Weighted clusters for the spin-1/2 Heisenberg model in a field on a bond-depleted checkerboard lattice, J = (0.4, 0.2, 1, 0.8), h = 0.8

Spins 1/2 sit on an infinite checkerboard lattice with 1/3 of its bonds removed. Its 2D cell has eight sites (A1 to A4, B1 to B4), and B4(−1,0) is B4 shifted by (−1,0) cells. Each cell's 16 bonds form four symmetry classes:
class 1, J₁ = 0.4: A1–B4(−1,0), A2–B2(0,1), A3–B3(1,0), A4–B1(0,−1) (making dimers)
class 2, J₂ = 0.2: A1–A2, A1–A4, A2–A3, A3–A4 (making squares)
class 3, J₃ = 1: A1–B3, A2–B1, A3–B4, A4–B2 (making dimers)
class 4, J₄ = 0.8: A1–B1, A2–B4, A3–B2, A4–B3 (making dimers)
H = Σ J Sᵢ·Sⱼ − h Σ Sᶻᵢ counts each bond once, with h = 0.8 and ħ = 1. Bound the ground-state energy per site, e.

Bounds are rounded outwards (lower ones down, upper ones up), and the levels in the term-by-term sum down. Unless stated otherwise, gaps and percentages come from the printed numbers.

Let c₁, c₂, c₃, c₄ be the means of ⟨S·S⟩ over each class and m(A), m(B) those of ⟨Sᶻ⟩ over each letter's sites. Then e = 0.2 c₁ + 0.1 c₂ + 0.5 c₃ + 0.4 c₄ − 0.4 m(A) − 0.4 m(B). Let each bond take the field (4/13)|J| from an A site and (4/11)|J| from a B site. One bond splits by its total Sᶻ, with levels −0.1 ± √(0.2² + (8/715)²), −49/1430, 67/286 in class 1; −0.15, 0.05, −3/260, 29/260 in class 2; −0.25 ± √(0.5² + (4/143)²), −49/572, 335/572 in class 3; −0.2 ± √(0.4² + (16/715)²), −49/715, 67/143 in class 4. Term by term, e ≥ −(1/2) × 0.3004 − (1/2) × 0.15 − (1/2) × 0.7508 − (1/2) × 0.6007 > −0.9010.

Any state bounds e from above. These repeat a unit along the given cell vectors, perhaps with commuting or disjoint gates on top, so that interval arithmetic can evaluate them on the infinite lattice.
optimized unit | repeated by | e ≤
eight unentangled spins | (1,0) (0,1) | −0.3227
eight spins with 16 commuting gates exp(−iθSᶻSᶻ), one a bond, in local axes | (1,0) (0,1) | −0.4241
one 16-site cluster | (1,1) (1,−1) | −0.4409
one 16-site cluster joined by three 4-site gates | (1,0) (0,2) | −0.4472

For Anderson's cluster bound, spread one cell's total couplings, 1.6 for c₁, 0.8 for c₂, 4 for c₃, 3.2 for c₄, −3.2 for m(A) and −3.2 for m(B), over the matching terms in a cluster, to make an operator W. Averaged over its symmetry copies, ⟨W⟩ = 8e in the ground state, so e ≥ λ/8 for its lowest eigenvalue λ. The weights can be tuned, and other terms added with weights that cancel over equivalent places, since neither changes that average. These are six of 50 clusters tried with tuned weights, each the best trade-off of bound and simplicity in its size range, except V, picked as a weaker contrast:
I, A1 with its five neighbours: A1, A4, B3, A2, B1, B4(−1,0)
II, A1 with its five neighbours and two further sites: A1, A4, B3, A2, B1, B4(−1,0), A3(−1,0), B2
III, a square with its six neighbours: A1, B3, A3(−1,0), B4(−1,0), A4, A2(−1,0), A2, A4(−1,0), B1, B2(−1,0)
IV, A1 with its five neighbours and six further sites: A1, A4, B3, A2, B1, B4(−1,0), A3(−1,0), A3, B2, A2(−1,0), B4, B1(0,−1)
V, an octagon with four of its twelve neighbours: A1, B1, A4(0,1), B3(0,1), A3(−1,1), B2(−1,1), A2(−1,0), B4(−1,0), A2, A1(0,1), A3(−1,0), A4(−1,1)
VI, a square with its six neighbours and four further sites: A1, B3, A3(−1,0), B4(−1,0), A4, A2(−1,0), A2, A4(−1,0), B1, B2(−1,0), A3, A1(−1,0), B2, B1(−1,0)

The table has certified lower bounds on e, with the number of free weights in brackets. The gap is from a row's best bound to the best trial state's energy, relative to that energy's magnitude, 0.4472.
cluster | sites | bonds by class | equal weights | tuned weights | added pair terms | added three-site terms | gap | seconds
I | 6 | 1+2+2+2 | −0.5516 | −0.4921 (7) | −0.4918 (13) | −0.4917 (17) | 10% | 0.3
II | 8 | 2+2+4+2 | −0.5412 | −0.4762 (12) | −0.4736 (30) | −0.4725 (62) | 5.7% | 1
III | 10 | 2+4+4+4 | −0.5132 | −0.4720 (6) | −0.4701 (12) | −0.4698 (16) | 5.1% | 2
IV | 12 | 3+5+5+5 | −0.5065 | −0.4661 (24) | −0.4622 (92) | not run | 3.4% | 15
V | 12 | 4+4+4+4 | −0.5273 | −0.5204 (1) | none free | none free | 16% | 2
VI | 14 | 2+8+6+6 | −0.5203 | −0.4638 (12) | −0.4607 (38) | not run | 3.0% | 27
On VI, tuned weights close 77% of the gap from −0.5203 and added pair terms 4.2%. The 10 sites of III beat the 12 of V by 0.0506.

Number the sites of VI from 1 to 14. Each row's terms share its weight evenly.
for | terms | equal weight | mean in a ground state of that W | tuned weight
c₁ | 1–4, 2–3 | 1.6 | −0.533 | 1.6
c₂ | 1–5, 3–6 | 0.2 | 0.060 | 0.63
c₂ | 1–7, 3–8 | 0.2 | 0.117 | 0.12
c₂ | 5–11, 6–12 | 0.2 | 0.208 | 0.05
c₂ | 7–11, 8–12 | 0.2 | −0.094 | 0
c₃ | 1–2, 3–4 | 4/3 | −0.392 | 2.94
c₃ | 5–13, 6–14 | 4/3 | −0.605 | 0.6
c₃ | 7–9, 8–10 | 4/3 | −0.703 | 0.46
c₄ | 1–9, 3–10 | 16/15 | −0.145 | 1.34
c₄ | 2–5, 4–6 | 16/15 | −0.139 | 1.73
c₄ | 11–13, 12–14 | 16/15 | −0.329 | 0.13
m(A) | 1, 3 | −0.8 | −0.068 | −2.19
m(A) | 5, 6 | −0.8 | 0.151 | −0.77
m(A) | 7, 8 | −0.8 | −0.141 | −0.2
m(A) | 11, 12 | −0.8 | 0.383 | −0.04
m(B) | 2, 4 | −16/15 | 0.085 | −2.3
m(B) | 9, 10 | −16/15 | 0.140 | −0.59
m(B) | 13, 14 | −16/15 | −0.050 | −0.31
Equal weights let m(A) be −0.141 on site 7 but 0.383 on the equivalent site 11. Tuning gives these two terms the weights −0.10 and −0.020, and both means become 0.103 in a mixture of the tuned W's lowest states. For total Sᶻ = −1, 0, 1, 2, 3, W's lowest levels are −3.6097, −3.6799, −3.7102, −3.7091, −3.6849, and no other sector goes below the least of them. With these rounded weights, interval Cholesky factorization proves W ≥ −3.7103, so e ≥ −0.4638.

That optimum still tells apart operators that the lattice makes equivalent. Added terms equalize the sets (a), (b) and (c) in turn, each the best of up to four tried, using six of the 26 further free weights.
set | added terms | mean just before its turn | weight
(a) | SˣSˣ + SʸSʸ on 2–11, 4–12 | −0.097 | 0.28
(a) | SˣSˣ + SʸSʸ on 5–9, 6–10 | −0.138 | −0.19
(a) | SˣSˣ + SʸSʸ on 7–13, 8–14 | −0.146 | −0.09
(b) | SˣSˣ + SʸSʸ on 1–5, 3–6 | 0.144 | 0.13
(b) | SˣSˣ + SʸSʸ on 1–7, 3–8 | 0.131 | −0.35
(b) | SˣSˣ + SʸSʸ on 5–11, 6–12 | 0.150 | 0.13
(b) | SˣSˣ + SʸSʸ on 7–11, 8–12 | 0.192 | 0.09
(c) | SˣSˣ + SʸSʸ on 2–9, 4–10 | 0.151 | 0.41
(c) | SˣSˣ + SʸSʸ on 2–13, 4–14 | 0.129 | −0.41
The 18 earlier weights are now 1.6, 0.53, 0.24, 0.08, −0.05, 3.32, 0.4, 0.28, 1.45, 1.6, 0.15, −2.45, −0.58, −0.12, −0.05, −2.46, −0.49, −0.25. With this rounding, W ≥ −3.6937, so e ≥ −0.4618, a gain of 0.002. With unrounded weights, the three steps bring 43%, 29% and 28% of the gain. The table's −0.4607 comes from a separate certificate, with all 38 free weights tuned to seven decimals.

The best lower bound is the table's entry for VI with added pair terms, whose certificate isn't printed. So −0.4607 ≤ e ≤ −0.4472, which is 0.1245 to 0.1380 below the unentangled state's −0.3227. Diagonalizing 16 sites with periods (1,1) (1,−1) gives an uncertified −0.4541.
uncertified mean | optimum of cluster VI | best trial state | difference × coefficient in e
c₁ | −0.2120 | −0.1654 | 0.0093
c₂ | 0.1663 | 0.1659 | −0.00004
c₃ | −0.4366 | −0.4364 | 0.0001
c₄ | −0.3437 | −0.3184 | 0.0101
m(A) | 0.1004 | 0.1066 | −0.0025
m(B) | 0.0973 | 0.1064 | −0.0036
The last column adds up to 0.0134, which differs from cluster VI's gap of 0.0135 owing to rounding.

Retuning cluster IV, without added terms, at other values of h gives these bounds, beside some of its uncertified means:
h | e ≥ | m(A) | m(B)
0.2 | −0.4330 | 0.01 | 0.02
0.4 | −0.4378 | 0.04 | 0.03
0.6 | −0.4485 | 0.08 | 0.07
1 | −0.4896 | 0.13 | 0.13
1.2 | −0.5193 | 0.16 | 0.17
1.6 | −0.6015 | 0.24 | 0.25
Used as a trial state at another h, the original ground state has energy e + (−0.5 m(A) − 0.5 m(B))(h − 0.8), which can't be below that row's bound. Since e ≤ −0.4472, h = 1.2 gives 0.5 m(A) + 0.5 m(B) ≤ (−0.5193 + 0.4472)/(−0.4) ≤ 0.181 and h = 0.2 gives 0.5 m(A) + 0.5 m(B) ≥ (−0.4330 + 0.4472)/0.6 ≥ 0.023.